Confining the equilibrium size of ¹Ag in two electrons on four charges 2/3 (R × 5R/4 rectangle)

Two electrons move in the continuum around fixed point charges: X(1), X(2), X(3) and X(4) go round a rectangle, whose side X(1)–X(2) is R and whose side X(2)–X(3) is 5R/4. In atomic units Ĥ = h₁ + h₂ + 1/r₁₂ + C/R, with h = −∇²/2 − (2/3)/r_X(1) − (2/3)/r_X(2) − (2/3)/r_X(3) − (2/3)/r_X(4). Here C/R is the centres' exact repulsion, so C is 2·(4/9)/1 + 2·(4/9)/1.25 + 2·(4/9)/1.601 ≈ 2.155. The point group is D2h, with X(1) at (−0.63, −0.50, 0)R, X(2) at (−0.63, 0.50, 0)R, X(3) at (0.63, 0.50, 0)R and X(4) at (0.63, −0.50, 0)R. E(R) is the lowest level in ¹Ag (totally symmetric). Where is its minimum, with the shape held fixed?

Bounds are rounded outwards (lower ones down, upper ones up), C is rounded down in the bound for small R, and each chord's constant term comes from its rounded slope. Gaps and percentages come from the printed numbers, and the gaps are rounded up.

At each size, h is replaced by certified lower bounds on its levels, and 1/r₁₂ by the smaller (Q r₁₂ Q)⁻¹ on a set Q of orbital pairs. That is Bazley's lower bound on E, and it also gives a ρ below the next level. A normalized ψ of K correlated Gaussians gives the upper bound λ, with residual r = (Ĥ − λ)ψ. For a shift c that makes Ĥ + c positive, (Ĥ − E)(Ĥ − ρ)/(Ĥ + c) ≥ 0. This weighted form of Temple's inequality puts E within the gap μ(ρ + c)/(ρ − λ) of λ, for a certified μ ≥ ⟨r|(Ĥ + c)⁻¹|r⟩, rounded up far enough to cover the rounding of λ. An uncertified scan with a small basis locates the well and guides the choice of sizes. At R = 1.61, where ρ = −0.311 and c = 2.292:

K | λ | weighted gap
8 | −0.8097 | 0.00426·1.981/0.4987 ≤ 0.0170
16 | −0.81123 | 0.000721·1.981/0.50023 ≤ 0.00286
32 | −0.811449 | 0.000109·1.981/0.500449 ≤ 0.000432
64 | −0.8114826 | 1.22×10⁻⁵·1.981/0.5004826 ≤ 0.0000483
128 | −0.81148635 | 1.25×10⁻⁶·1.981/0.50048635 ≤ 0.00000495
256 | −0.811486727 | 1.58×10⁻⁷·1.981/0.500486727 ≤ 0.000000626

The well's lowest upper bound is U = −0.811486727, at R = 1.61. Other sizes, each with its own c, can do with fewer Gaussians where they lie well above that:

R | Bazley | ρ | K | λ | weighted gap | best lower bound L | seconds
0.9 | −0.6342 | 0.213 | 8 | −0.6025 | 0.00287·3.519/0.8155 ≤ 0.0124 | −0.6149 | 6.1
1.4 | −0.8206 | −0.196 | 32 | −0.802563 | 9.22×10⁻⁵·2.505/0.606563 ≤ 0.000381 | −0.802944 | 9.5
1.565 | −0.8266 | −0.298 | 128 | −0.81114330 | 1.38×10⁻⁶·2.015/0.51314330 ≤ 0.00000542 | −0.81114872 | 40
1.6 | −0.8267 | −0.307 | 256 | −0.811469341 | 1.93×10⁻⁷·1.976/0.504469341 ≤ 0.000000756 | −0.811470097 | 120
1.6075 | −0.8263 | −0.310 | 256 | −0.811485388 | 1.77×10⁻⁷·1.98/0.501485388 ≤ 0.000000699 | −0.811486087 | 120
1.61 | −0.8263 | −0.311 | 256 | −0.811486727 | 1.58×10⁻⁷·1.981/0.500486727 ≤ 0.000000626 | −0.811487353 | 120
1.6132 | −0.8263 | −0.311 | 256 | −0.811485514 | 2.37×10⁻⁷·1.963/0.500485514 ≤ 0.000000930 | −0.811486444 | 130
1.62 | −0.8262 | −0.313 | 256 | −0.811472393 | 1.67×10⁻⁷·1.967/0.498472393 ≤ 0.000000659 | −0.811473052 | 130
1.655 | −0.8256 | −0.321 | 128 | −0.81118617 | 1.56×10⁻⁶·1.927/0.49018617 ≤ 0.00000614 | −0.81119231 | 36
1.82 | −0.8181 | −0.353 | 32 | −0.805817 | 0.000119·1.793/0.452817 ≤ 0.000472 | −0.806289 | 8.2
2.7 | −0.7414 | −0.453 | 8 | −0.7344 | 0.00471·1.359/0.2814 ≤ 0.0228 | −0.7414 | 6.3
5.5 | −0.5698 | −0.475 | 8 | −0.5665 | 0.00537·1.244/0.0915 ≤ 0.0731 | −0.5698 | 6.5
12 | −0.4837 | −0.470 | 8 | −0.4825 | 0.000354·1.421/0.0125 ≤ 0.0403 | −0.4837 | 5.2

Scaling lengths by R turns R²Ĥ into a kinetic energy plus R times a fixed potential, so R²E is concave and lies above its chords. Between sizes a and b, R²(E − U) is therefore at least its own chord less |U|(R − a)(b − R). Give each size with L > U the reach w = R√((L − U)/|U|), rounded down. By Cauchy–Schwarz, E stays above U between two sizes whose reaches add up to more than the step between them:

R | L − U | w | w + next w, against the step
0.9 | 0.196586727 | 0.442 | 0.585 > 0.5
1.4 | 0.008542727 | 0.143 | 0.1749 > 0.165
1.565 | 0.000338007 | 0.0319 | 0.03914 > 0.035
1.6 | 0.000016630 | 0.00724 | 0.00866 > 0.0075
1.6075 | 0.000000640 | 0.00142 | —
1.61 | −0.000000626 | no reach | —
1.6132 | 0.000000283 | 0.000952 | 0.007602 > 0.0068
1.62 | 0.000013675 | 0.00665 | 0.03815 > 0.035
1.655 | 0.000294417 | 0.0315 | 0.1765 > 0.165
1.82 | 0.005197727 | 0.145 | 0.938 > 0.88
2.7 | 0.070086727 | 0.793 | 3.793 > 2.8
5.5 | 0.241686727 | 3 | 10.62 > 6.5
12 | 0.327786727 | 7.62 | —

For small R, uniting the centres and dropping the electrons' repulsion (1s², charge 8/3) gives E ≥ −64/9 + 2.1552/R, which is at least 0.07 up to R = 0.3. Its reach there is 0.312, and 0.754 > 0.6 joins it to R = 0.9. For large R, the lowest level of h is above −0.3588 at R = 12 and never falls on stretching (Lieb and Simon), so from there on E ≥ −0.7176 > U. Over all R, then, E is lowest between R = 1.6075 and 1.6132 (±0.18%). The chords there, rounded down to R²E ≥ 2.102296923 − 2.612269125R and 2.106446960 − 2.614846788R, keep E above −0.81148742 and −0.81148777, so that minimum is in [−0.81148777, −0.811486727]. The minimum is between 0.367042282 and 0.36704333 below separated centres with one 1s electron on a charge 2/3 and one 1s electron on another charge 2/3 (−2/9 − 2/9 = −4/9), a depth known to ±0.00014%. Other ways of breaking up, or of changing shape, may lie lower. Bazley's bounds alone first exceed U at R = 0.9 and 2.7, going outwards.